Building a superpotential for an exponential wall, one function at a time

In the continuum in three dimensions, H = −∇² + V(r) (ħ = 1, mass ½), with V(r) = 25e^r. Bound the lowest level E with ℓ = 0 and with ℓ = 1 by factorizing H. Errors are relative to the kinetic energy.

Bounds are rounded outwards (lower ones down, upper ones up). Errors come from the printed numbers, unless stated otherwise.

For ℓ = 0 and any φ(r), let A = d/dr − 1/r + φ. On reduced radial functions H = A†A + L, where L = V + φ′ + 2φ/r − φ², so E ≥ inf L (Barta), as A†A ≥ 0. If the solution of Au = 0 has a finite norm and energy, it gives the upper bound ⟨L⟩. Maximizing inf L is a convex problem. Of 27 candidate terms, each step adds the one that does best and can be rounded and proved in interval arithmetic, with near ties going to the shorter formula. A few of the others, picked by rank, are compared with it, using unrounded and uncertified optima. The tables give each step's bounds, L at a few radii, and the time to round and prove the lower bound. Errors are measured from the middle of the node count's interval.

1. Alone, r e^(−0.5r) leaves an error of 7.5%. Using r/√(0.25 + r²) instead would make it 3.0 times as large, and using r e^(−0.25r²) instead would make it 3.1 times as large. With φ = 8r e^(−0.5r), L = 25e^r + 24e^(−0.5r) − 4r e^(−0.5r) − 64r²e^(−r) ≥ 48.64, tightest at r ≈ 0.49.
2. Adding r/√(0.25 + r²) removes 45% of the error. That gain would be 60% as large with r e^(−4r²), under 1% with 1/√r and under 1% with a constant. With φ = 11r e^(−0.5r) − 1.5r/√(0.25 + r²), L = 25e^r − 4.5/√(0.25 + r²) + 33e^(−0.5r) − 5.5r e^(−0.5r) − 2.25r²/(0.25 + r²) + 33r²e^(−0.5r)/√(0.25 + r²) + 1.5r²/(0.25 + r²)^(3/2) − 121r²e^(−r) ≥ 48.96, tightest at r ≈ 0 and 0.61.
3. Adding r e^(−4r²) removes 84% of the error. That gain would be 77% as large with r/(0.25 + r²), 50% with 1/(2 + r) and 39% with 1/r. With φ = 25r e^(−0.5r) − 10.36r/√(0.25 + r²) + 4.514r e^(−4r²), φ′ = (25 − 12.5r)e^(−0.5r) − 20.72/(1 + 4r²)^(3/2) + 4.514(1 − 8r²)e^(−4r²) and L ≥ 49.291, tightest at r ≈ 0.20, 0.53 and 0.97.

A validated node count gives 49.3563 < E < 49.3564, with a kinetic energy near 9.61.
step | lower | error | upper | error | L(0.07) | L(0.24) | L(0.43) | L(0.65) | L(1) | time
1 | 48.64 | 7.5% | u ∉ L² | – | 49.42 | 49.32 | 48.70 | 49.23 | 56.54 | 20 ms
2 | 48.96 | 4.1% | u ∉ L² | – | 49.16 | 49.41 | 49.24 | 48.99 | 53.27 | 50 ms
3 | 49.291 | 0.68% | u ∉ L² | – | 50.011 | 49.316 | 49.339 | 49.356 | 49.309 | 90 ms

Refitting without one term multiplies the final unrounded error by 16 (r e^(−0.5r)), 8.1 (r/√(0.25 + r²)) and 6.1 (r e^(−4r²)).

For ℓ = 1, L = V + φ′ + 4φ/r − φ².

1. Alone, r/√(1 + r²) leaves an error of 8.8%. Using r e^(−0.5r) instead would make it 1.1 times as large, and using r/(4 + r²) instead would make it 1.3 times as large. With φ = 7.2r/√(1 + r²), L = 25e^r + 36/√(1 + r²) − 51.84r²/(1 + r²) − 7.2r²/(1 + r²)^(3/2) ≥ 60.8, tightest at r ≈ 0.69. Here u = r² exp(−7.2√(1 + r²)).
2. Adding r e^(−r²) removes 7.5% of the error. That gain would be 74% as large with 1/r. With φ = 8r/√(1 + r²) − 0.8r e^(−r²), L = 25e^r + 40/√(1 + r²) − 64r²/(1 + r²) − 8r²/(1 + r²)^(3/2) − 4e^(−r²) + 1.6r²e^(−r²) + 12.8r²e^(−r²)/√(1 + r²) − 0.64r²e^(−2r²) ≥ 60.9, tightest at r ≈ 0 and 0.72. Here u = r² exp(−8√(1 + r²) − 0.4e^(−r²)).
3. Adding r e^(−2r) removes 96% of the error. That gain would be 99% as large with r/√(0.04 + r²). With φ = 10.5r/√(1 + r²) − 4.85r e^(−r²) + 1.77r e^(−2r), φ′ = 10.5/(1 + r²)^(3/2) + 4.85(2r² − 1)e^(−r²) + 1.77(1 − 2r)e^(−2r) and L ≥ 62.087, tightest at r ≈ 0.51 and 0.89.

A validated node count gives 62.13493 < E < 62.13494, with a kinetic energy near 15.2.
step | lower | error | upper | error | L(0.2) | L(0.4) | L(0.6) | L(0.82) | L(1) | time
1 | 60.8 | 8.8% | 62.30 | 1.1% | 63.6 | 62.6 | 61.1 | 61.5 | 64.9 | 20 ms
2 | 60.9 | 8.1% | 62.207 | 0.47% | 63.7 | 62.9 | 61.4 | 61.3 | 63.8 | 50 ms
3 | 62.087 | 0.32% | 62.1363 | 0.0090% | 62.289 | 62.117 | 62.102 | 62.098 | 62.160 | 0.1 s